4-state Potts model on the stretched diamond lattice, with J₁, J₂ and J₃

The infinite stretched diamond lattice has sites (0,0,0), (1,1,1), repeated with periods (2,2,0), (2,−2,0) and (2,0,2), with metric R² = x² + y² + 3z². Each site has one of 4 colours s, and H = Σ J δ(sᵢ, sⱼ), counting each pair once, with couplings labelled by symmetry class.

class | R² | example | pairs per site
1 | 5 | (0,0,0) to (1,1,1) | 2
2 | 8 | (0,0,0) to (2,2,0) | 2
3 | 13 | (0,0,0) to (−3,1,1) | 4

Bound the ground-state energy per site, E₀, for (J₁, J₂, J₃) = (5, −1, −1), (5, 1, −2) and (−10, 8, −5).

With spatial averages P = ⟨δ(sᵢ, sⱼ)⟩, the energy per site is E = 2J₁P₁ + 2J₂P₂ + 4J₃P₃. An inequality that holds in every state of a small cluster can be averaged over all the cluster's symmetry images. That makes it a linear constraint on these moments in any configuration, periodic or not. Below, a, b, c, … are the values on a cluster's sites, in order, and brackets give the classes of their pairs. Each step adds a constraint that the last optimum violates, and minimizes E again. The steps were picked from a wider search, with the final certificate known.

For (5, −1, −1), E = 10P₁ − 2P₂ − 4P₃. Term by term, E ≥ −6 at the moments (P₁, P₂, P₃) = (0, 1, 1).
On the right triangle a (0,0,0), b (−2,2,0), c (1,1,1) [ac in class 1; ab in 2; bc in 3], weights 1, −1, 1 give ⟨Σ N²⟩ = 3 + 2P₁ − 2P₂ − 2P₃ ≥ 1, or L₁ = 1 + P₁ − P₂ − P₃ ≥ 0. Here N is the total weight of the sites of one colour, and 4 integers with a given sum have the least Σ N² when as equal as possible. It was −1 at the last optimum; now linear programming gives E ≥ −4 at (0, 0, 1).
On the triangle a (0,0,0), b (2,2,0), c (3,−1,1) [ab in 2; ac, bc in 3], weights 1, 1, −1 give ⟨Σ N²⟩ = 3 + 2P₂ − 4P₃ ≥ 1, or L₂ = 1 + P₂ − 2P₃ ≥ 0. It was −1; now E ≥ −10/3 at (0, 1/3, 2/3).
On the tetrahedron a (0,0,0), b (2,2,0), c (3,−1,1), d (1,1,1) [ad, bd in 1; ab, cd in 2; ac, bc in 3], weights 1, 1, −1, 1 give ⟨Σ N²⟩ = 4 + 4P₁ − 4P₃ ≥ 1+1, or L₃ = 1 + 2P₁ − 2P₃ ≥ 0. It was −1/3; now E ≥ −3 at (0, 1/2, 1/2).
The certificate is E + 3 = 2L₁ + L₃ + 6P₁, in which no term is negative. From above, a search of periodic cells suggests colour 1 at (0,0,0), (−1,1,3); colour 2 at (0,4,0), (1,3,3); colour 3 at (1,5,1), (0,2,2); otherwise colour 4, with periods (2,−2,0), (4,4,0), (2,2,4) (8-site cell). Per cell 0 of 16, 8 of 16 and 16 of 32 pairs are alike, which matches the optimum, so E₀ = −3.
Relative to the ordering energy (a uniformly random configuration’s energy minus this one’s), 1 + 3 = 4, the gap went 75%, 25%, 8.3%, 0, and dropping one constraint reopens it to 25% (L₁) or 8.3% (L₃). For general couplings the multipliers are −2J₂ on L₁, J₂ − 2J₃ on L₃ and 2J₁ + 4J₃ on P₁. Varying J₂ alone, the proof holds for −2 ≤ J₂ ≤ 0. Below −2 the structure is beaten by colour 1 where x ≡ 0 mod 2; otherwise colour 2 (2-site cell), with moments (0, 1, 0). Above 0 it is beaten by colour 1 where y ≡ 0 mod 3; colour 2 for 2; otherwise colour 3 (6-site cell), with moments (0, 0, 1/2).

For (5, 1, −2), E = 10P₁ + 2P₂ − 8P₃. With L₁ to L₃, E ≥ −4 at (0, 0, 1/2).
The certificate is E + 4 = 2L₂ + 2L₃ + 6P₁. Take colour 1 where y ≡ 0 mod 3; colour 2 for 2; otherwise colour 3 (6-site cell). Per cell 0 of 12, 0 of 12 and 12 of 24 pairs are alike, which matches the optimum, so E₀ = −4.
Relative to the ordering energy, 1 + 4 = 5, dropping one constraint reopens the gap to 13% (L₃). Dropping just L₂ costs nothing. As P₂ = L₂ − L₃ + 2P₁, and P₂ ≥ 0 always, any configuration within ε of E₀ has 0 ≤ P₂ ≤ (1/2)ε.

For (−10, 8, −5), E = −20P₁ + 16P₂ − 20P₃. With L₁ to L₃, E ≥ −30 at (1, 0, 1/2).
On (0,0,0), (2,2,0), (1,1,1) [ac, bc in 1; ab in 2], weights 1, 1, −1 give ⟨Σ N²⟩ = 3 − 4P₁ + 2P₂ ≥ 1, or L₄ = 1 − 2P₁ + P₂ ≥ 0. It was −1; now E ≥ −24 at (1, 1, 1).
The certificate is E + 24 = 10L₂ + 6L₄ + 8(1 − P₁). Take colour 1 everywhere. Per cell 4 of 4, 4 of 4 and 8 of 8 pairs are alike, which matches the optimum, so E₀ = −24.
Relative to the ordering energy, −6 + 24 = 18, the gap went 33%, 0, and dropping one constraint reopens it to 33% (L₂) or 33% (L₄). For general couplings the multipliers are −2J₃ on L₂, 2J₂ + 2J₃ on L₄ and −2J₁ − 4J₂ − 4J₃ on (1 − P₁). Varying J₃ alone, the proof holds for −8 ≤ J₃ ≤ −3.

The searches whose results were kept took under 0.01 s, with candidate clusters and inequalities already listed.